19 free fermions in an octomino

· · A B ·
· C D E F
G H · · ·

A to H are unit squares. Spinless fermions fill the lowest 19 levels λₙ of the continuum −∇² in their union, which has hard walls. Bound each level and the total energy. Is Weyl's two-term formula a bound?

Bounds are rounded outwards (lower ones down, upper ones up). Gaps and percentages come from the printed numbers.

With area 8, the Li–Yau bound on the sum is 2π×19²/8 ≥ 283.5. Cutting the region into rectangles, and freeing each side that isn't entirely wall, lowers every level. A rectangle's levels are π² times the sum of (half-waves/length)² along x and y:

piece | size | hard on | levels/π²
ABDE | 2×2 | bottom, top | 0 + (1/2)² = 1/4; (1/2)² + (1/2)² = 1/2; 0 + 1 = 1; (1/2)² + 1 = 5/4; 1 + (1/2)² = 5/4; 1 + 1 = 2; 0 + (3/2)² = 9/4; (1/2)² + (3/2)² = 5/2; (3/2)² + (1/2)² = 5/2; 1 + (3/2)² = 13/4; (3/2)² + 1 = 13/4; too high: 0 + 2² = 4
C | 1×1 | left, top | (1/2)² + (1/2)² = 1/2; (1/2)² + (3/2)² = 5/2; (3/2)² + (1/2)² = 5/2; too high: (3/2)² + (3/2)² = 9/2
F | 1×1 | right, bottom, top | (1/2)² + 1 = 5/4; (3/2)² + 1 = 13/4; too high: (1/2)² + 2² = 17/4
GH | 2×1 | left, right, bottom | (1/2)² + (1/2)² = 1/2; 1 + (1/2)² = 5/4; (1/2)² + (3/2)² = 5/2; (3/2)² + (1/2)² = 5/2; 1 + (3/2)² = 13/4; too high: 2² + (1/2)² = 17/4

Hard partitions raise every level:

piece | size | levels/π²
ABDE | 2×2 | (1/2)² + (1/2)² = 1/2; (1/2)² + 1 = 5/4; 1 + (1/2)² = 5/4; 1 + 1 = 2; (1/2)² + (3/2)² = 5/2; (3/2)² + (1/2)² = 5/2; 1 + (3/2)² = 13/4; (3/2)² + 1 = 13/4; (1/2)² + 2² = 17/4; 2² + (1/2)² = 17/4; (3/2)² + (3/2)² = 9/2; 1 + 2² = 5; 2² + 1 = 5; too high: (3/2)² + 2² = 25/4
C, F | 1×1 | 1 + 1 = 2; 1 + 2² = 5; 2² + 1 = 5; too high: 2² + 2² = 8
GH | 2×1 | (1/2)² + 1 = 5/4; 1 + 1 = 2; (3/2)² + 1 = 13/4; (1/2)² + 2² = 17/4; 1 + 2² = 5; 2² + 1 = 5; too high: (3/2)² + 2² = 25/4

Crouzeix–Raviart levels μₙ on triangles of diameter at most h give 1/λₙ ≤ 1/μₙ + (0.1893h)² (Liu). This proves λ₂₆ ≥ 52.3, which lets the Lehmann–Goerisch method turn 25 piecewise polynomial Ritz functions into lower bounds. Level by level, there are four lower bounds and two upper ones:

n | ≥ cut | ≥ enclosing 5×3 box | ≥ Liu | ≥ Lehmann | ≤ Ritz | ≤ partitioned
1 | 2.46 | 1.49 | 4.46 | 4.4838 | 4.4839 | 4.94
2 | 4.93 | 2.67 | 8.32 | 8.4324 | 8.4325 | 12.34
3 | 4.93 | 4.64 | 9.97 | 10.0686 | 10.0687 | 12.34
4 | 4.93 | 4.78 | 11.19 | 11.2644 | 11.2645 | 12.34
5 | 9.86 | 5.96 | 13.49 | 13.5910 | 13.5911 | 19.74
6 | 12.33 | 7.41 | 14.85 | 14.9512 | 14.9513 | 19.74
7 | 12.33 | 7.93 | 17.58 | 17.7109 | 17.7110 | 19.74
8 | 12.33 | 10.26 | 19.60 | 19.7392 | 19.7393 | 19.74
9 | 12.33 | 10.70 | 21.70 | 21.9443 | 21.9445 | 24.68
10 | 19.73 | 10.96 | 24.05 | 24.3440 | 24.3441 | 24.68
11 | 22.20 | 11.44 | 27.47 | 27.8053 | 27.8055 | 32.08
12 | 24.67 | 13.42 | 28.51 | 28.8844 | 28.8848 | 32.08
13 | 24.67 | 14.25 | 28.88 | 29.2553 | 29.2557 | 32.08
14 | 24.67 | 15.30 | 30.87 | 31.3504 | 31.3509 | 41.95
15 | 24.67 | 16.18 | 32.26 | 32.7838 | 32.7843 | 41.95
16 | 24.67 | 17.94 | 36.00 | 36.6483 | 36.6497 | 41.95
17 | 24.67 | 18.59 | 39.31 | 40.1040 | 40.1065 | 44.42
18 | 32.07 | 19.12 | 39.53 | 40.3196 | 40.3218 | 49.35
19 | 32.07 | 19.73 | 41.71 | 42.5219 | 42.5259 | 49.35

Below, bracketing sums the cut and partitioned columns, and the finer Liu row and the last row sum theirs. The other rows are separate runs. Rows with a polynomial degree use Lehmann–Goerisch and Ritz, on meshes that are plain or graded towards the re-entrant corners. Liu's totals are compared with the last upper bound.

method | size | total ≥ | total ≤ | gap/upper | time
bracketing | 4 and 4 pieces | 330 | 536 | 38% | –
Liu, h = 0.35 | 352 edges | 378.0 | – | 17% | 70 ms
Liu, h = 0.088 | 6016 edges | 449.7 | – | 1.4% | 1.0 s
degree 2 | 97 functions | no bound, as Ritz value 25 is 57.32 | 488.4 | – | 10 ms
degree 3 | 241 functions | 442 | 460 | 3.9% | 50 ms
degree 3, graded | 649 functions | 449.6 | 458.0 | 1.8% | 0.1 s
degree 5, graded | 3041 functions | 456.202 | 456.216 | 0.0031% | 0.4 s

With perimeter 16, Weyl's (8λ − 16√λ)/(4π) = n − 1/2 gives 5.46, 8.02, 10.4, 12.6, 14.7, 16.8, 18.9, 20.9, 22.9, 24.9, 26.9, 28.8, 30.7, 32.6, 34.5, 36.4, 38.3, 40.2, 42.0. It is over 0.6% too high for n = 1, 3, 4, 5, 6, 7, 8, 9, 10, 13, 14 and 15 and over 0.6% too low for n = 2, 11, 16, 17 and 19, so it bounds the levels from neither side. Its total is 466.